The order of the low levels of LiHeH₂⁵⁺ (centred triangle, R = 1.25 bohr)

Two electrons move in the continuum around fixed nuclei: He, H(1) and H(2) form an equilateral triangle, at a distance R from Li at its centre, where R = 1.25. In atomic units Ĥ = h₁ + h₂ + 1/r₁₂, with h = −∇²/2 − 3/r_Li − 2/r_He − 1/r_H(1) − 1/r_H(2). Energies omit the nuclear repulsion, 2·3/1.25 + 6/1.25 + 1/2.165 + 2·2/2.165 ≈ 11.909. The point group is C2v, with Li at (0, 0, −0.18), He at (0, 0, 1.07), H(1) at (0, 1.08, −0.80) and H(2) at (0, −1.08, −0.80). Levels are numbered 1¹A₁, 2¹A₁, … in each sector. How much of their order can be proved?

Bounds are rounded outwards (lower ones down, upper ones up). Gaps come from the printed numbers.

The states of h below −1.12 are counted by the eigenvalues above 1 of its Birman–Schwinger kernel. Expanding that in 2024 Sturmians, with a bound on the rest, shows that eigenvalue number 31 is at most 0.973, so there are only 30: 13×a₁ + 7×b₂ + 7×b₁ + 3×a₂. Gaussian orbitals |i⟩ approximate those, and 4×a₁ + 2×b₂ + 2×b₁ + a₂ more allow for correlation. Bounds on their residuals prove h ≥ Σ eᵢ|i⟩⟨i| − 1.12(1 − P), where P projects on all 39. These are the main ones used below, with their radius about the centre of charge, their mean inverse distance from each kind of centre (which shows where they sit) and their e:

orbital | √⟨r²⟩ | ⟨1/r_Li⟩ | ⟨1/r_He⟩ | ⟨1/r_H(1)⟩ | e
1a₁ | 0.599 | 2.97 | 0.86 | 0.79 | −7.737
2a₁ | 1.19 | 1.01 | 2.09 | 0.53 | −5.069
1b₂ | 1.31 | 0.98 | 0.63 | 0.94 | −4.015
3a₁ | 1.54 | 1.07 | 0.54 | 0.93 | −3.650
1b₁ | 1.3 | 0.99 | 0.71 | 0.62 | −3.601
4a₁ | 1.6 | 0.80 | 0.84 | 0.61 | −2.768
2b₂ | 1.7 | 0.67 | 0.73 | 0.69 | −2.700
2b₁ | 1.9 | 0.63 | 0.68 | 0.51 | −2.403
5a₁ | 2.0 | 0.60 | 0.58 | 0.57 | −2.350

Without repulsion a configuration has its bare energy, the sum of its e. A state with an electron outside P is only known to lie above −7.737 − 1.12 = −8.857, a ceiling on every bound from these orbitals. Bazley's projection restores part of the repulsion: by Cauchy–Schwarz, 1/r₁₂ is at least the operator that is (Q r₁₂ Q)⁻¹ on a set Q of configurations and 0 elsewhere, so that replacement lowers every level. Here Q holds all 1521 products, and the true Ĥ in the same space gives upper bounds (43 s). Each gap is relative to the level's distance below the one-electron ion at −7.728.

level | leading configuration (uncertified) | its bare energy | lower | upper | gap
1¹A₁ | (1a₁)² 96% | −7.737 − 7.737 = −15.474 | −13.908 | −13.759 | 2.5%
1³A₁ | 1a₁ 2a₁ over 99% | −7.737 − 5.069 = −12.806 | −12.024 | −12.001 | 0.54%
2¹A₁ | 1a₁ 2a₁ 96% | −7.737 − 5.069 = −12.806 | −11.845 | −11.776 | 1.7%
1³B₂ | 1a₁ 1b₂ 98% | −7.737 − 4.015 = −11.752 | −10.961 | −10.931 | 0.94%
1¹B₂ | 1a₁ 1b₂ 96% | −7.737 − 4.015 = −11.752 | −10.853 | −10.794 | 1.9%
2³A₁ | 1a₁ 3a₁ 98% | −7.737 − 3.650 = −11.387 | −10.666 | −10.640 | 0.89%
1³B₁ | 1a₁ 1b₁ 98% | −7.737 − 3.601 = −11.338 | −10.545 | −10.519 | 0.93%
3¹A₁ | 1a₁ 3a₁ 94% | −7.737 − 3.650 = −11.387 | −10.524 | −10.447 | 2.8%
1¹B₁ | 1a₁ 1b₁ 95% | −7.737 − 3.601 = −11.338 | −10.444 | −10.395 | 1.8%
3³A₁ | 1a₁ 4a₁ 95% | −7.737 − 2.768 = −10.505 | −9.846 | −9.813 | 1.6%
2³B₂ | 1a₁ 2b₂ 97% | −7.737 − 2.700 = −10.437 | −9.826 | −9.799 | 1.3%
4¹A₁ | 1a₁ 4a₁ 88% | −7.737 − 2.768 = −10.505 | −9.823 | −9.780 | 2.1%
2¹B₂ | 1a₁ 2b₂ 97% | −7.737 − 2.700 = −10.437 | −9.819 | −9.787 | 1.6%
2³B₁ | 1a₁ 2b₁ 97% | −7.737 − 2.403 = −10.140 | −9.571 | −9.543 | 1.5%
4³A₁ | 1a₁ 5a₁ 65% | −7.737 − 2.350 = −10.087 | −9.568 | −9.543 | 1.4%
2¹B₁ | 1a₁ 2b₁ 96% | −7.737 − 2.403 = −10.140 | −9.564 | −9.532 | 1.8%
5¹A₁ | 1a₁ 5a₁ 87% | −7.737 − 2.350 = −10.087 | −9.547 | −9.510 | 2.1%

The same calculation puts every other level at −9.499 or above, so exactly 9·1 + 8·3 = 33 states lie lower, counting each level's spin and spatial degeneracy. The proved order is 1¹A₁ < 1³A₁ < 2¹A₁ < 1³B₂ < 1¹B₂ < 2³A₁ < {1³B₁, 3¹A₁} < 1¹B₁ < {3³A₁, 2³B₂, 4¹A₁, 2¹B₂} < {2³B₁, 4³A₁, 2¹B₁, 5¹A₁}, with overlapping enclosures in braces.

Separate Temple–Lehmann bounds with correlated Gaussians narrow 1¹A₁ to [−13.7703014, −13.7702603], 1³A₁ to [−12.0028065, −12.0027176], 2¹A₁ to [−11.78285, −11.78237] and 1³B₂ to [−10.934139, −10.933923].

Where one configuration makes up at least half of both a triplet and a singlet of the same symmetry, the best of these enclosures test Hund's rule. The means are those of the pure configuration in each spin:

configuration | levels | ⟨r₁₂⟩ | ⟨1/r₁₂⟩ | singlet − triplet | lower level
1a₁ 2a₁ | 1³A₁, 2¹A₁ | 1.40, 1.24 | 0.813, 1.06 | [0.2198676, 0.2204365] | triplet
1a₁ 1b₂ | 1³B₂, 1¹B₂ | 1.39, 1.24 | 0.843, 1.03 | [0.080923, 0.140139] | triplet
1a₁ 3a₁ | 2³A₁, 3¹A₁ | 1.52, 1.45 | 0.762, 0.988 | [0.116, 0.219] | triplet
1a₁ 1b₁ | 1³B₁, 1¹B₁ | 1.39, 1.26 | 0.848, 1.03 | [0.075, 0.150] | triplet
1a₁ 4a₁ | 3³A₁, 4¹A₁ | 1.64, 1.61 | 0.718, 0.799 | [−0.010, 0.066] | undecided
1a₁ 2b₂ | 2³B₂, 2¹B₂ | 1.76, 1.75 | 0.654, 0.680 | [−0.020, 0.039] | undecided
1a₁ 2b₁ | 2³B₁, 2¹B₁ | 1.88, 1.88 | 0.616, 0.638 | [−0.021, 0.039] | undecided
1a₁ 5a₁ | 4³A₁, 5¹A₁ | 2.00, 1.99 | 0.585, 0.607 | [−0.004, 0.058] | undecided